Ground-state phase diagram of the lattice gas on the fcc lattice

The infinite fcc lattice consists of the integer points (x, y, z) with x + y + z even, with metric R² = x² + y² + z². Each site has an occupation n = 0 or 1, and H = Σ V nᵢnⱼ + Σ W nᵢnⱼnₖ − Σ μ nᵢ, counting each pair once, with couplings labelled by symmetry class. W acts on every image of the right triangle (0,0,0), (2,0,0), (1,1,0) (12 per site).

class | R² | example | pairs per site
1 | 2 | (0,0,0) to (1,1,0) | 6

Bound the ground-state energy per site, E₀, for all real V₁, W and μ.

With spatial averages θ = ⟨n⟩, P = ⟨nᵢnⱼ⟩ and T = ⟨nᵢnⱼnₖ⟩, the energy per site is E = −μθ + 6V₁P₁ + 12WT. An inequality that holds in every state of a small cluster can be averaged over all the cluster's symmetry images. That makes it a linear constraint on these moments in any configuration, periodic or not. Below, a, b, c, … are the values on a cluster's sites, in order, and brackets give the classes of their pairs.

On the pair a (0,0,0), b (1,1,0) [in class 1], L₁ = ⟨(1−a)(1−b)⟩ = 1 − 2θ + P₁ ≥ 0.
On the right triangle a (0,0,0), b (2,0,0), c (1,1,0) [ac, bc in class 1; abc in T], ⟨ac(1−b) + bc(1−a)⟩ = 2P₁ − 2T, so L₂ = P₁ − T ≥ 0.
On the sites of L₂, L₃ = ⟨c(1−a)(1−b)⟩ = θ − 2P₁ + T ≥ 0.
On the regular tetrahedron a (0,0,0), b (1,1,0), c (1,0,1), d (0,1,1) [all pairs in class 1], the integer N = a+b+c+d has ⟨N⟩ = 4θ and ⟨N²⟩ = 4θ + 12P₁, so (N−1)(N−2) ≥ 0 gives L₄ = 1 − 4θ + 6P₁ ≥ 0.
On the sites of L₄, N = a+b+c+d has ⟨N⟩ = 4θ and ⟨N²⟩ = 4θ + 12P₁, so (N−2)(N−3) ≥ 0 gives L₅ = 3 − 8θ + 6P₁ ≥ 0.
On a (1,−1,0), b (0,0,0), c (2,0,0), d (1,1,0), e (1,0,1), add these lines, whose means follow the arrows:
  −(a + b + c + d) − 2e → −6θ
  ae + be + ce + de → 4P₁
  abc + abd + acd + bcd → 4T
Over 2⁵ states the least sum is −2, so L₆ = 1 − 3θ + 2P₁ + 2T ≥ 0.
On the regular octahedron a (1,0,−1), b (1,−1,0), c (0,0,0), d (2,0,0), e (1,1,0), f (1,0,1), add:
  −4(a + b + c + d + e + f) → −24θ
  ab + ac + ad + ae + bc + bd + bf + ce + cf + de + df + ef → 12P₁
  abe + abf + acd + acf + adf + aef + bcd + bce + bde + bef + cde + cdf → 12T
Over 2⁶ states the least sum is −9, so L₇ = 3 − 8θ + 4P₁ + 4T ≥ 0.
On the sites of L₇, add:
  −10(a + b + c + d + e + f) → −60θ
  2(ab + ac + ad + ae + bc + bd + bf + ce + cf + de + df + ef) → 24P₁
  abe + abf + acd + acf + adf + aef + bcd + bce + bde + bef + cde + cdf → 12T
Over 2⁶ states the least sum is −28, so L₈ = 7 − 15θ + 6P₁ + 3T ≥ 0.
On the sites of L₇, add:
  −7(a + b + c + d + e + f) → −42θ
  2(ab + ac + ad + ae + bc + bd + bf + ce + cf + de + df + ef) → 24P₁
  abe + abf + acd + acf + adf + aef + bcd + bce + bde + bef + cde + cdf → 12T
Over 2⁶ states the least sum is −16, so L₉ = 8 − 21θ + 12P₁ + 6T ≥ 0.
On a cluster of 19 sites, optimized weights (not listed), checked on all 2¹⁹ states, give L₁₀ = 7 − 25θ + 24P₁ + 18T ≥ 0.
On a cluster of 19 sites, optimized weights (not listed), checked on all 2¹⁹ states, give L₁₁ = 15 − 49θ + 38P₁ + 58T ≥ 0.

These, with the obvious T ≥ 0, enclose a polytope with 14 vertices. As E is linear, its least value at a vertex bounds E₀ from below.

vertex | k with Lₖ = 0 | θ | P₁ | T | E
I | 1, 2, 3 | 1 | 1 | 1 | 6V₁ + 12W − μ
II | 2, 3 | 0 | 0 | 0 | 0
III | 3, 6, 7, 11 | 1/2 | 1/4 | 0 | (3V₁ − μ)/2
IV | 2, 4, 5 | 1/2 | 1/6 | 1/6 | (2V₁ + 4W − μ)/2
V | 5, 8, 9 | 2/3 | 7/18 | 2/9 | (7V₁ + 8W − 2μ)/3
VI | 4, 10 | 1/3 | 1/18 | 0 | (V₁ − μ)/3
VII | 1, 2, 5 | 3/4 | 1/2 | 1/2 | (12V₁ + 24W − 3μ)/4
VIII | 1, 5, 8 | 3/4 | 1/2 | 5/12 | (12V₁ + 20W − 3μ)/4
IX | 4, 5, 6, 7, 9, 10 | 1/2 | 1/6 | 1/12 | (2V₁ + 2W − μ)/2
X | 2, 4 | 1/4 | 0 | 0 | −μ/4
XI | 1, 3, 8 | 5/6 | 2/3 | 1/2 | (24V₁ + 36W − 5μ)/6
XII | 3, 7, 8, 9 | 2/3 | 5/12 | 1/6 | (15V₁ + 12W − 4μ)/6
XIII | 6, 10, 11 | 31/67 | 12/67 | 1/67 | (72V₁ + 12W − 31μ)/67
XIV | 10, 11 | 47/113 | 16/113 | 0 | (96V₁ − 47μ)/113

Periodic structures realize these:
I: the full lattice.
II: the empty lattice.
III: particles only where x + y − z ≡ 0 mod 4 (2-site cell, L1₁ order).
IV: particles only where y ≡ 0 mod 2 (2-site cell, L1₀ order).
V: vacancies only where x − z ≡ 0 mod 3 (3-site cell, space group Immm).
VI: particles only where y + z ≡ 0 mod 3 (3-site cell, space group Immm).
VII: vacancies only at (0,0,0), with periods (2,0,0), (0,2,0), (0,0,2) (4-site cell, L1₂ order).
VIII: vacancies only where 2x + z ≡ 0 mod 4 (4-site cell, D0₂₂ order).
IX: particles only where 2x + z ≡ 0, 1 mod 4 (4-site cell, chalcopyrite-like order).
X: particles only at (0,0,0), with periods (2,0,0), (0,2,0), (0,0,2) (4-site cell, L1₂ order).
XI: vacancies only where 3x + 5y − z ≡ 0 mod 12 (6-site cell, space group C2/m).
XII: vacancies only where 3x + 5y − z ≡ 0, 4 mod 12 (6-site cell, space group C2/m).

No structure was found for XIII or XIV, so the bounds do not meet everywhere. At μ = 888, V₁ = 124, W = 77, for example, XIV and III give −264 ≤ E₀ ≤ −258, a gap of 0.58% of the range of the realized vertices' energies, −258 to 780. A structure found away from the vertices narrows this gap. A realized vertex is a ground state wherever no adjacent vertex (in brackets) is lower, for example:
VI: 4V₁ + 6W ≥ μ (IX), μ ≥ 4V₁ (X), 25V₁ ≥ 4μ (XIV).
VII: 12V₁ + 24W ≥ μ (I), μ ≥ 8V₁ + 16W (IV), W ≤ 0 (VIII).
VIII: μ ≥ 8V₁ + 28W (V), W ≥ 0 (VII), 12V₁ + 12W ≥ μ (XI).
IX: V₁ ≥ 2W (III), W ≥ 0 (IV), 8V₁ + 10W ≥ μ (V), μ ≥ 4V₁ + 6W (VI), 9V₁ + 6W ≥ μ (XII), 2V₁ + μ ≥ 22W (XIII).
X: μ ≥ 0 (II), 4V₁ + 8W ≥ μ (IV), 4V₁ ≥ μ (VI).
XI: 12V₁ + 36W ≥ μ (I), μ ≥ 12V₁ + 12W (VIII), μ ≥ 9V₁ + 24W (XII).
XII: μ ≥ 6V₁ + 12W (III), 4W ≥ V₁ (V), μ ≥ 9V₁ + 6W (IX), 9V₁ + 24W ≥ μ (XI).

The last table starts from the box in which each moment has its own range, and admits the Lₖ by cluster size. It counts the region's vertices and those that a structure realizes. The searches whose results were kept took 7 s.

inequalities | vertices | realized | relative volume
none | 8 | 2 | 47.1
up to 2 sites | 8 | 2 | 35.3
up to 3 sites | 4 | 2 | 1.31
up to 4 sites | 8 | 5 | 1.05
up to 5 sites | 10 | 7 | 1.03
up to 6 sites | 12 | 11 | 1.002
up to 19 sites | 14 | 12 | 1.000